H beside a point charge of −0.25 at a separation of 2: bounding the mean distance from A from both sides by a moment bootstrap

An electron moves around two fixed point charges on the z axis: A, of charge 1, at z = −1, and B, of charge −0.25, at z = 1. Its distances are a from A and b from B. E is the ground-state energy. In atomic units, without the constant Coulomb energy between A and B,
  H = −∇²/2 + V, with V = 1/(4b) − 1/a.
Take it as known from a trial state that E ≤ −0.385962. The trial state's other means are not bounds, however. The task is to bound the mean distance from A in the exact state, without a basis set.

The configurations are |a − b| ≤ 2 ≤ a + b. Let c = (a² + b² − 4)/(2ab), the cosine of the angle between the directions to A and B. The lowest state is unique and has no nodes, so it is a function of a and b. With Δ = ∇²,
  |∇a|² = 1, |∇b|² = 1, ∇a·∇b = c, Δa = 2/a, Δb = 2/b.
The quantity to bound is the mean of O = a. In the trial state, which comes from a large variational calculation, this mean is about 1.571 (computed).

Let ψ be the lowest state, ⟨X⟩ the mean of X with weight |ψ|², and g = ∇ ln ψ. For any function f, ⟨f(H − E)⟩ = 0, which after integrating by parts reads
  ⟨f|g|²/2 + f(V − E) − Δf/4⟩ = 0.
For any vector field Y, integrating by parts gives
  ⟨Y·g + div Y/2⟩ = 0,
where div(h∇v) = ∇h·∇v + hΔv. Here Y and ∇f must stay bounded near the charges, have no jumps, and grow at most like a power, so that no boundary term is left. The bootstrap keeps a few of these identities, forgets that they come from a wave function, and allows any probability distribution of the configuration and of g that satisfies them. The bound is the most extreme mean of any allowed distribution. An identity that this distribution already satisfies can't improve it alone. One that it violates may not either, if other distributions tie with it. To prove a bound, add the identities with multipliers, so that f and Y become sums. Completing the square in g gives
  ⟨f(V − E) − Δf/4 + div Y/2 − |Y|²/(2f)⟩ ≤ 0, provided that f ≥ 0.
As f ≥ 0, this stays true with E raised to −0.385962. Call the function in these brackets U. Then if O + U ≥ C everywhere, ⟨O⟩ ≥ C, and if O − U ≤ C everywhere, ⟨O⟩ ≤ C. “Proved” means that this was verified rigorously for all configurations by Bernstein subdivision. Proved bounds are rounded outwards. Limits are for ε → 0⁺, and a vanishing probability can still add to a mean that is large there. The distributions are rounded, so they meet even the kept identities only to within about 3% of their terms.

Each round scans a list of 26 simple identities for single additions, taking each f with its matching Y. It also looks for groups, by adding all the identities up to some degree and, if they gain, dropping the least useful in turn. It sets aside additions that gain too little, are numerically doubtful, or would bring more than 6 new identities or 14 in all. Of the rest it keeps the one with the largest estimate of ln(old gap/new gap)/(n + 1), even if another has a better bound. Here n is the number of identities added, and the gap is to the trial state's mean of O. Any other additions shown are picked afterwards, and only if their bounds are worse and don't nearly tie. The tests on the distributions also come afterwards, and play no part in the choice.

First the lower bound. Start with (1), (2) and (3):
  (1) f = 1: ⟨|g|²⟩/2 + ⟨1/b⟩/4 − ⟨1/a⟩ − E = 0.
  (2) Y = ∇a: ⟨∇a·g⟩ + ⟨1/a⟩ = 0.
  (3) Y = ∇b: ⟨∇b·g⟩ + ⟨1/b⟩ = 0.
With f = 11 and Y = 12∇a − 0.5∇b, ⟨O⟩ ≥ 0.93 is proved.
The allowed distribution with the smallest ⟨O⟩ is about this one (computed), which no wave function has:
  probability 1 at a = 0.94, b = 2.24 (on the side of A), with g = −1.09∇a + 0.045∇b

Round 1. Some of the candidate identities, tested on this distribution with E = −0.385962:
  (4) f = b: ⟨b|g|²⟩/2 − ⟨1/b⟩/2 + 1/4 − ⟨b/a⟩ − E⟨b⟩ = 0.
    Here the left side is 1.28 − 0.22 + 0.25 − 2.38 + 0.86 ≈ −0.21.
  (5) Y = b∇a: ⟨b∇a·g⟩ + ⟨b/a⟩ + ⟨c⟩/2 = 0.
    Here the left side is −2.40 + 2.38 + 0.23 ≈ 0.21.
  (6) Y = b∇b: ⟨b∇b·g⟩ + 3/2 = 0.
    Here the left side is −1.00 + 1.50 ≈ 0.50.
  (7) f = a: ⟨a|g|²⟩/2 − ⟨1/a⟩/2 − 1 + ⟨a/b⟩/4 − E⟨a⟩ = 0.
    Here the left side is 0.54 − 0.53 − 1.00 + 0.10 + 0.36 ≈ −0.53.
  (8) f = a²: ⟨a²|g|²⟩/2 − 3/2 + ⟨a²/b⟩/4 − ⟨a⟩ − E⟨a²⟩ = 0.
    Here the left side is 0.51 − 1.50 + 0.10 − 0.94 + 0.34 ≈ −1.49.
  (9) Y = a²∇a: ⟨a²∇a·g⟩ + 2⟨a⟩ = 0.
    Here the left side is −0.95 + 1.88 ≈ 0.93.
  (10) Y = a²∇b: ⟨a²∇b·g⟩ + ⟨a²/b⟩ + ⟨ac⟩ = 0.
    Here the left side is −0.395 + 0.394 + 0.424 ≈ 0.423.
Adding identities to those kept so far would give (computed):
  (4), (5) and (6): ⟨O⟩ ≥ 0.98
  (4), (5) and (7): ⟨O⟩ ≥ 1.33
  (8), (9) and (10): ⟨O⟩ ≥ 1.18
Keep (4), (5) and (7). Leaving one of them out would give, for example (computed):
  (4) and (7) alone: ⟨O⟩ ≥ 1.25
  (4) and (5) alone: ⟨O⟩ ≥ 0.98
With f = 12.6 − 0.95a + 1.24b and Y = (13.1 + 0.8b)∇a − 0.2∇b, ⟨O⟩ ≥ 1.31 is proved.
The allowed distribution with the smallest ⟨O⟩ is about this one (computed), which no wave function has:
  probability 0.755 at a = 1.06, b = 2.47 (on the side of A), with g = −1.03∇a + 0.014∇b
  probability 0.15 at a = 0.465, b = 1.535 (between A and B, on the side of A), with g = −1.02∇a + 0.014∇b
  probability 0.095 at a = 4.7, b = 2.7 (on the axis, on the side of B), with g = −1.33∇a + 0.017∇b
  probability 0.01ε at a = 1/ε + 2, b = 1/ε (far away, on the axis, on the side of B), with g = −2.76∇a

Round 2. Some of the candidate identities, tested on this distribution with E = −0.385962:
  (11) f = b²: ⟨b²|g|²⟩/2 − 3/2 − ⟨b²/a⟩ + ⟨b⟩/4 − E⟨b²⟩ = 0.
    Here the left side tends to +∞.
  (12) Y = b²∇a: ⟨b²∇a·g⟩ + ⟨b²/a⟩ + ⟨bc⟩ = 0.
    Here the left side tends to −∞.
  (13) Y = b²∇b: ⟨b²∇b·g⟩ + 2⟨b⟩ = 0.
    Here the left side tends to −∞.
  (6) as above.
    Here the left side is −1.28 + 1.50 ≈ 0.22.
  (14) Y = a∇a: ⟨a∇a·g⟩ + 3/2 = 0.
    Here the left side is −1.50 + 1.50 ≈ 0.00.
  (15) Y = ab∇a: ⟨ab∇a·g⟩ + 3⟨b⟩/2 + ⟨ac⟩/2 = 0.
    Here the left side tends to −∞.
  (16) f = ab: ⟨ab|g|²⟩/2 − ⟨a/b⟩/2 − ⟨b/a⟩/2 + ⟨a⟩/4 − ⟨b⟩ − ⟨c⟩/2 − E⟨ab⟩ = 0.
    Here the left side tends to +∞.
Adding identities to those kept so far would give (computed):
  (11), (12) and (13): ⟨O⟩ ≥ 1.348
  (6), (11), (13), (14), (15) and (16): ⟨O⟩ ≥ 1.463
  (6): ⟨O⟩ ≥ 1.337
Keep (6), (11), (13), (14), (15) and (16). Leaving one of them out would give, for example (computed):
  (6), (11), (13), (14) and (15) alone: ⟨O⟩ ≥ 1.351
  (6), (11), (13), (14) and (16) alone: ⟨O⟩ ≥ 1.391
With f = 18.51 − 3.4a − 0.67b + 0.53ab − 0.154b² and Y = (17.8 − 2a − 1.2b + 0.4ab)∇a + (−1.98 + 0.45b − 0.07b²)∇b, ⟨O⟩ ≥ 1.457 is proved.
The allowed distribution with the smallest ⟨O⟩ is about this one (computed), which no wave function has:
  probability 0.734 at a = 1.42, b = 2.92 (on the side of A), with g = −1.04∇a + 0.1∇b
  probability 0.099 at a = 0.92, b = 1.08 (between A and B, on the side of A), with g = −∇a + 0.11∇b
  probability 0.074 at a = 2.5, b = 1.7 (on the side of B), with g = −1.17∇a + 0.13∇b
  probability 0.063 at a = 0.185, b = 1.815 (between A and B, on the side of A), with g = −0.942∇a + 0.085∇b
  probability 0.026 at a = 4.4, b = 2.4 (on the axis, on the side of B), with g = −1.56∇a + 0.2∇b
  probability 0.004 at a = 6, b = 8 (on the axis, on the side of A), with g = −1.85∇a + 0.34∇b
  probability 0.37ε² at a = 1/ε, b = 1/ε + 2 (far away, on the axis, on the side of A), with g = −1.06∇a + 0.19∇b

Round 3. Some of the candidate identities, tested on this distribution with E = −0.385962:
  (17) f = ab²: ⟨ab²|g|²⟩/2 − 3⟨a⟩/2 − ⟨b²/a⟩/2 + ⟨ab⟩/4 − ⟨b²⟩ − ⟨bc⟩ − E⟨ab²⟩ = 0.
    Here the left side tends to +∞.
  (18) Y = a∇b: ⟨a∇b·g⟩ + ⟨a/b⟩ + ⟨c⟩/2 = 0.
    Here the left side is −0.937 + 0.607 + 0.246 ≈ −0.084.
  (8) as above.
    Here the left side is 1.79 − 1.50 + 0.27 − 1.47 + 1.18 ≈ 0.27.
  (9) as above.
    Here the left side is −3.25 + 2.94 ≈ −0.31.
  (10) as above.
    Here the left side is −2.46 + 1.09 + 0.97 ≈ −0.40.
Adding identities to those kept so far would give (computed):
  (17): ⟨O⟩ ≥ 1.500
  (18): ⟨O⟩ ≥ 1.465
  (8), (9) and (10): ⟨O⟩ ≥ 1.469
Keep (17). With f = 22.519 − 3.02a + 1.52b − 0.08ab − 0.45b² + 0.05ab² and Y = (24.27 − 2a − b + 0.1ab)∇a + (−1.92 + 0.43b − 0.1b²)∇b, ⟨O⟩ ≥ 1.498 is proved.
One more round was tried, but did not end in a better proved bound.

Now the upper bound. Start with (1), (2) and (3).
No bound is found with these alone, so the search first adds (8), (9) and (10).
With f = 0.039 + 1.048a² and Y = (0.04 + 1.04a²)∇a + (−0.03 − 0.12a²)∇b, ⟨O⟩ ≤ 1.61 is proved.
The allowed distribution with the largest ⟨O⟩ is about this one (computed), which no wave function has:
  probability 0.964 at a = 1.66, b = 2.5 (on the side of A), with g = −0.993∇a + 0.12∇b
  probability 0.036 at a = 0.1, b = 1.9 (between A and B, on the side of A), with g = −1.02∇a + 0.631∇b
  probability 0.86ε² at a = 1/ε, b = 1/ε + 2 (far away, on the axis, on the side of A), with g = −0.992∇a + 0.11∇b

Round 1. Some of the candidate identities, tested on this distribution with E = −0.385962:
  (19) f = a²b: ⟨a²b|g|²⟩/2 − ⟨a²/b⟩/2 − 3⟨b⟩/2 + ⟨a²⟩/4 − ⟨ab⟩ − ⟨ac⟩ − E⟨a²b⟩ = 0.
    Here the left side tends to +∞.
  (20) Y = a²b∇a: ⟨a²b∇a·g⟩ + 2⟨ab⟩ + ⟨a²c⟩/2 = 0.
    Here the left side tends to −∞.
  (21) Y = a²b∇b: ⟨a²b∇b·g⟩ + 3⟨a²⟩/2 + ⟨abc⟩ = 0.
    Here the left side tends to −∞.
  (18) as above.
    Here the left side is −0.760 + 0.642 + 0.273 ≈ 0.155.
  (15) as above.
    Here the left side is −4.45 + 3.72 + 0.48 ≈ −0.25.
  (11) as above.
    Here the left side is 3.09 − 1.50 − 4.93 + 0.62 + 2.71 ≈ −0.01.
  (12) as above.
    Here the left side is −6.52 + 4.93 + 1.39 ≈ −0.20.
  (13) as above.
    Here the left side is −3.43 + 4.96 ≈ 1.53.
Adding identities to those kept so far would give (computed):
  (19), (20) and (21): ⟨O⟩ ≤ 1.587
  (18): ⟨O⟩ ≤ 1.605
  (15): ⟨O⟩ ≤ 1.604
  (11), (12) and (13): ⟨O⟩ ≤ 1.600
Keep (19), (20) and (21). Leaving one of them out would give, for example (computed):
  (19) and (21) alone: ⟨O⟩ ≤ 1.588
  (19) and (20) alone: ⟨O⟩ ≤ 1.596
With f = 0.136 + 1.071a² + 0.013a²b and Y = (0.16 + 1.17a² − 0.01a²b)∇a + (−0.05 − 0.176a² + 0.018a²b)∇b, ⟨O⟩ ≤ 1.5876 is proved.
The allowed distribution with the largest ⟨O⟩ is about this one (computed), which no wave function has:
  probability 0.434 at a = 1.95, b = 2.26 (on the side of A), with g = −1.05∇a + 0.13∇b
  probability 0.31 at a = 0.9, b = 2.9 (on the axis, on the side of A), with g = −1.05∇a + 0.15∇b
  probability 0.13 at a = 0.335, b = 1.665 (between A and B, on the side of A), with g = −1.12∇a + 0.26∇b
  probability 0.083 at a = 3.6, b = 5.6 (on the axis, on the side of A), with g = −0.976∇a + 0.068∇b
  probability 0.043 at a = 3, b = 3.8 (on the side of A), with g = −1.01∇a + 0.1∇b

Round 2. Some of the candidate identities, tested on this distribution with E = −0.385962:
  (18) as above.
    Here the left side is −0.946 + 0.584 + 0.271 ≈ −0.091.
  (12) as above.
    Here the left side is −7.95 + 6.04 + 1.83 ≈ −0.08.
  (14) as above.
    Here the left side is −1.53 + 1.50 ≈ −0.03.
Adding identities to those kept so far would give (computed):
  (18): ⟨O⟩ ≤ 1.5838
  (12): no gain (meaning under about 1% of what is left to gain)
  (14): ⟨O⟩ ≤ 1.5866
Keep (18). With f = 0.967 + 0.97a² + 0.041a²b and Y = (0.973 + 1.08a² + 0.01a²b)∇a + (−0.082 − 0.1a − 0.12a² + 0.021a²b)∇b, ⟨O⟩ ≤ 1.5842 is proved.
The allowed distribution with the largest ⟨O⟩ is about this one (computed), which no wave function has:
  probability 0.381 at a = 1.48, b = 1.64 (on the side of A), with g = −1.04∇a + 0.13∇b
  probability 0.35 at a = 1, b = 3 (on the axis, on the side of A), with g = −1.01∇a + 0.12∇b
  probability 0.11 at a = 3.5, b = 4 (on the side of A), with g = −0.989∇a + 0.059∇b
  probability 0.089 at a = 2.9, b = 4.9 (on the axis, on the side of A), with g = −0.968∇a + 0.048∇b
  probability 0.07 at a = 0.235, b = 1.765 (between A and B, on the side of A), with g = −1.01∇a + 0.11∇b

Round 3. Some of the candidate identities, tested on this distribution with E = −0.385962:
  (4) as above.
    Here the left side is 1.20 − 0.22 + 0.25 − 2.27 + 1.03 ≈ −0.01.
  (5) as above.
    Here the left side is −2.52 + 2.27 + 0.27 ≈ 0.02.
  (6) as above.
    Here the left side is −1.58 + 1.50 ≈ −0.08.
  (7) as above.
    Here the left side is 0.72 − 0.48 − 1.00 + 0.15 + 0.61 ≈ 0.00.
Adding identities to those kept so far would give (computed):
  (4), (5), (6) and (7): ⟨O⟩ ≤ 1.5799
  (6): ⟨O⟩ ≤ 1.5828
Keep (4), (5), (6) and (7). Leaving one of them out would give, for example (computed):
  (4), (5) and (6) alone: ⟨O⟩ ≤ 1.5812
  (4), (5) and (7) alone: ⟨O⟩ ≤ 1.5820
With f = 0.22 + 0.1a + 0.17b + 0.8802a² + 0.0427a²b and Y = (0.285 + 0.17b + 0.998a² + 0.01a²b)∇a + (0.053 − 0.08a − 0.024b − 0.12a² + 0.023a²b)∇b, ⟨O⟩ ≤ 1.5803 is proved.

Together, 1.498 ≤ ⟨O⟩ ≤ 1.5803.